Casimir inequalities for a spin-½ Heisenberg strip with five sites, one square and one pendant spin per cell

Each cell n ∈ ℤ has spins aₙ, bₙ, cₙ, dₙ and fₙ of length ½ (ħ = 1), and

H = Σₙ [aₙ·bₙ + bₙ·dₙ + aₙ·cₙ + cₙ·dₙ + cₙ·fₙ + dₙ·aₙ₊₁].

Bound the ground-state energy per cell, e, in exact rationals by adding angular momenta.

Bounds and percentage ranges are rounded outwards (lower ends down, upper ends up), but a fraction's decimal after ≈ is rounded to the nearest. The gap and percentages come from the printed bounds.

Averaged over n, let x = ⟨aₙ·bₙ + bₙ·dₙ⟩/2, y = ⟨aₙ·cₙ + cₙ·dₙ⟩/2, z = ⟨cₙ·fₙ⟩ and u = ⟨dₙ·aₙ₊₁⟩, so that e = 2x + 2y + z + u. A block here is two groups of spins, with one coupling inside each and one between them. The pairs in a group of total length A add up to [A(A + 1) − Σs(s + 1)]/2, and groups of lengths A ≥ B have a scalar product in [−B(A + 1), AB]. A block's lowest level, averaged over its images under the lattice's symmetries, is a linear inequality on the means, and a linear program combines these.

Single bonds give x ≥ −3/4, y ≥ −3/4, z ≥ −3/4 and u ≥ −3/4, so e ≥ −3/2 − 3/2 − 3/4 − 3/4 = −9/2 = −4.5.

Blocks of three spins:
- b₁·(a₁ + d₁) ≥ −½×(1 + 1), so x ≥ −1/2 (the last optimum had −3/4).
- c₁·(d₁ + f₁) ≥ −½×(1 + 1), so y + z ≥ −1 (was −3/2).
- d₁·(c₁ + a₂) ≥ −½×(1 + 1), so y + u ≥ −1 (was −3/2).
Then e = 2x + (y + z) + (y + u) ≥ −1 − 1 − 1 = −3. An optimal point is x = −1/2, y = −1/2, z = −1/2, u = −1/2.

Blocks of four spins:
- d₁·(b₁ + c₁ + a₂) ≥ −½×(3/2 + 1), so x + y + u ≥ −5/4 (was −3/2).
Then e = x + (x + y + u) + (y + z) ≥ −1/2 − 5/4 − 1 = −11/4 = −2.75. An optimal point is x = −1/2, y = −1/4, z = −3/4, u = −1/2. Such blocks of five or six gain nothing in x, y, z and u alone.

All two-group blocks of up to six among seven consecutive spins (ordered a₁, b₁, c₁, d₁, f₁, a₂, …), with 22 unknowns, stay at −11/4.

From above, take products of blocks in which two groups at full length are coupled to their least total spin. The projection theorem gives the moments, and a bond between blocks has their product. Periods of 1 and 2 cells were searched.
- Single spins, repeated every two cells: point a₁, d₁, f₁, b₂, c₂ up and b₁, c₁, a₂, d₂, f₂ down. Then x = −1/4, y = −1/4, z = −1/4 and u = −1/4, so e ≤ −3/2 = −1.5.
- Pairs, repeated every two cells: couple a₁ with b₁ to a singlet, so that ⟨a₁·b₁⟩ = −3/4; likewise c₁ with f₁; likewise d₁ with a₂; likewise b₂ with d₂; likewise c₂ with f₂. Then x = (−2×3/4 + 2×0)/4 = −3/8, y = 0, z = −3/4 and u = (−3/4 + 0)/2 = −3/8, so e ≤ −15/8 = −1.875.
- Up to five spins, repeated every two cells: couple a₁ + d₁ + f₁ (spin 3/2) with b₁ + c₁ (spin 1) to total spin ½, pointing up, so that, for example, ⟨a₁·b₁⟩ = −5/12, ⟨aᶻ₁⟩ = 5/18 and ⟨bᶻ₁⟩ = −1/6; likewise a₂ + d₂ + f₂ with b₂ + c₂, pointing down. Then x = −5/12, y = −5/12, z = −5/12 and u = −25/324, so e ≤ −175/81 ≈ −2.1605.

Numerically, locally translation-invariant density matrices on 11 spins certify e ≥ −2.433 (1 s for the best cluster tried), and a matrix-product state of bond dimension 32 certifies e ≤ −2.396 (1 s). The gap between the rational bounds −11/4 and −175/81 is 0.5895, about 25% of |e| ≈ 2.396. By the numerical bounds, the rational lower bound's own error is 53 to 61% of that gap.

The matrix-product state has x = −0.451, y = −0.317, z = −0.542 and u = −0.319 (uncertified). Its excess over −11/4 is the sum of each inequality's slack times its multiplier:

inequality | slack | multiplier | product
x ≥ −1/2 | 0.049 | 1 | 0.049
x + y + u ≥ −5/4 | 0.163 | 1 | 0.163
y + z ≥ −1 | 0.141 | 1 | 0.141

These products, from the rounded means, add up to 0.353.

With coupling J on the u bonds, e = 2x + 2y + z + Ju. Other blocks then matter too:
- c₁·(a₁ + d₁ + f₁) ≥ −½×(3/2 + 1), so 2y + z ≥ −5/4.

J | optimal x, y, z, u | e ≥
0 to 2 | −1/2, −1/4, −3/4, −1/2 | −9/4 − (1/2)J
2 to 4 | −1/4, −1/4, −3/4, −3/4 | −7/4 − (3/4)J